Testing second-order perturbation theory for a quadratic-plus-quartic potential on the line

A particle on the line has H = −d²/dx² + V with V = x⁴/2 + 4x² (ħ²/2m = 1). E₀ is its lowest energy among odd states. Let C be the energy through second order in P = x⁴/2. First order is too high and the second-order term is negative, which suggests E₀ ≥ C. Prove or refute this.

Bounds are rounded outwards (lower ones down, upper ones up), energy variances are rounded up, and in the proof C is rounded towards E₀. Gaps and percentages come from the rounded numbers as printed.

Writing ψ = xf(|x|) makes f a radial function in 3 dimensions, with ∇²f = f″ + 2f′/x and weight x². Below, x stands for |x|.

Without P the state is φ = e^(−x²), at energy 6. Averaging over the normalized φ², ⟨xⁿ⁺²⟩/⟨xⁿ⟩ = (n + 3)/4, so ⟨x²⟩ = 3/4, ⟨x⁴⟩ = 15/16, ⟨x⁶⟩ = 105/64 and ⟨x⁸⟩ = 945/256. Then the first order is ⟨x⁴/2⟩ = 15/32. The correction gφ solves −∇²g + 4xg′ = 15/32 − x⁴/2, and matching powers gives g = −x⁴/32 − 5x²/64. The second order is
  ⟨g(P − 15/32)⟩ = ⟨−x⁸/64 − 5x⁶/128 + 15x⁴/1024 + 75x²/2048⟩ = −945/16384 − 525/8192 + 225/16384 + 225/8192 = −165/2048
so C = 6 + 15/32 − 165/2048 = 13083/2048 < 6.3882.

Let E₁ be the next level in this sector. The harmonic potential V₀ = 25x²/4 has levels eₙ = (5/2)(4n + 3). Since
  V − V₀ + 81/32 = x⁴/2 − 9x²/4 + 81/32 = (1/2)(x² − 9/4)² ≥ 0
min–max gives E₁ ≥ 35/2 − 81/32 = 479/32 > 29/2. If E₁ ≥ ρ, then (H − E₀)(H − ρ) ≥ 0, so a state of mean energy η < ρ and variance σ² gives Temple's bounds η − σ²/(ρ − η) ≤ E₀ ≤ η.

For f = φ = e^(−9x²/8), (H − 27/4)f = (x⁴/2 − 17x²/16)φ. Averaging over the normalized φ², ⟨xⁿ⁺²⟩/⟨xⁿ⟩ = 2(n + 3)/9, so ⟨x²⟩ = 2/3, ⟨x⁴⟩ = 20/27, ⟨x⁶⟩ = 280/243 and ⟨x⁸⟩ = 560/243. Then
  (f, (H − 27/4)f) = ⟨x⁴/2 − 17x²/16⟩ = 10/27 − 17/24 = −73/216
  ‖(H − 27/4)f‖² = ⟨x⁸/4 − 17x⁶/16 + 289x⁴/256⟩ = 140/243 − 595/486 + 1445/1728 = 325/1728
so η = 27/4 − 73/216 = 1385/216 and σ² = 325/1728 − (73/216)² < 0.0739. Thus E₀ ≥ 1385/216 − 0.0739/(29/2 − 1385/216) > 6.4029. That exceeds C, so the claim is true here.

So 6.4029 ≤ E₀ ≤ 6.4121, a gap of 0.14% of the height above the bottom of the well. Numerically (uncertified) E₀ ≈ 6.40836. On the same scale the lower bound misses it by 0.085%, and the upper by 0.058%. C ≈ 6.38818 lies below the numerical E₀ by 0.31% of that scale.